Bazley's bounds for two particles in a two-dimensional trap, with softened dipolar repulsion

Two particles in ℝ² have H = ½(p₁² + p₂² + r₁² + r₂²) + V in oscillator units, with V = 20/(1 + r³) at distance r. E is the lowest level with relative angular momentum 4 (as for bosons) and an unexcited centre of mass.

Bounds are rounded outwards (lower ones down, upper ones up). Gaps come from the printed numbers.

Write the state as f(r) times the free r⁴ exp(−r²/4). On f, H = 6 + K + V, and means ⟨…⟩ have the weight r⁹ exp(−r²/2). Here Krᵏ = k rᵏ − k(k + 8) rᵏ⁻², so Kr² = −20 + 2r² and Kr⁴ = −48r² + 4r⁴. ⟨Krᵏ⟩ = 0 and ⟨r⟩ = μ = (315/128)√(π/2) ≈ 3.084328 give ⟨r²⟩ = 10, ⟨r³⟩ = 11μ, ⟨r⁴⟩ = 120, ⟨r⁵⟩ = 143μ, ⟨r⁶⟩ = 1680, ⟨r⁷⟩ = 2145μ, ⟨r⁸⟩ = 26880, ⟨r⁹⟩ = 36465μ and ⟨r¹¹⟩ = 692835μ.

K has eigenfunctions f₀ = 1, f₁ = 1 − (1/10)r² and f₂ = 1 − (1/5)r² + (1/120)r⁴, at 0, 2 and 4, and ⟨f₁²⟩ = ⟨1 − (1/5)r² + (1/100)r⁴⟩ = 1 − 2 + 6/5 = 1/5 and ⟨f₂²⟩ = ⟨1 − (2/5)r² + (17/300)r⁴ − (1/300)r⁶ + (1/14400)r⁸⟩ = 1 − 4 + 34/5 − 28/5 + 28/15 = 1/15. If P projects on the first n, Schwarz's inequality gives Bazley's V ≥ P(PV⁻¹P)⁻¹P. K plus this smaller operator is an n × n matrix with all other levels untouched, so its levels are lower bounds. V⁻¹ = (1 + r³)/20 needs
⟨f₀|1 + r³|f₀⟩ = ⟨1 + r³⟩ = 1 + 11μ
⟨f₀|1 + r³|f₁⟩ = ⟨1 − (1/10)r² + r³ − (1/10)r⁵⟩ = 1 − 1 + 11μ − (143/10)μ = −(33/10)μ
⟨f₁|1 + r³|f₁⟩ = ⟨1 − (1/5)r² + r³ + (1/100)r⁴ − (1/5)r⁵ + (1/100)r⁷⟩ = 1/5 + (77/20)μ
⟨f₀|1 + r³|f₂⟩ = ⟨1 − (1/5)r² + r³ + (1/120)r⁴ − (1/5)r⁵ + (1/120)r⁷⟩ = (11/40)μ
⟨f₁|1 + r³|f₂⟩ = ⟨1 − (3/10)r² + r³ + (17/600)r⁴ − (3/10)r⁵ − (1/1200)r⁶ + (17/600)r⁷ − (1/1200)r⁹⟩ = −(121/80)μ
⟨f₂|1 + r³|f₂⟩ = ⟨1 − (2/5)r² + r³ + (17/300)r⁴ − (2/5)r⁵ − (1/300)r⁶ + (17/300)r⁷ + (1/14400)r⁸ − (1/300)r⁹ + (1/14400)r¹¹⟩ = 1/15 + (1837/960)μ.
Normalized, V⁻¹ ≈ [[1.746, −1.138, 0.1643], [−1.138, 3.019, −2.020], [0.1643, −2.020, 4.476]], which is inverted before rounding.
n = 1 gives the level 20/(1 + 11μ) ≈ 0.573 < 2, so E − 6 ≥ 0.572.
For n = 2, inverting and adding K gives [[0.759, 0.286], [0.286, 2.439]], with lowest eigenvalue 1.599 − √(0.84² + 0.286²) ≈ 0.712 < 4, so E − 6 ≥ 0.711.
For n = 3, inverting and adding K gives [[0.8311, 0.4196, 0.1589], [0.4196, 2.6864, 0.2944], [0.1589, 0.2944, 4.3504]], with lowest eigenvalue 0.738 < 6, so E − 6 ≥ 0.738.

Rayleigh–Ritz in the same functions gives upper bounds. Here are the bounds on E − 6, with gaps relative to V's shift of this level, about 0.747.
n | lower | upper | gap
1 | 0.572 | 0.897 | 44%
2 | 0.711 | 0.758 | 6.3%
4 | 0.7445 | 0.7479 | 0.46%
8 | 0.747433 | 0.747494 | 0.0082%
16 | 0.74749053 | 0.74749086 | 4.4×10⁻⁵%
32 | 0.747490779 | 0.747490808 | 3.9×10⁻⁶%
Inner projections and Rayleigh–Ritz on 12 powers of r, odd ones included (70 ms), give 0.7474907971 ≤ E − 6 ≤ 0.7474908069. Altogether 6.7474907971 ≤ E ≤ 6.7474908069.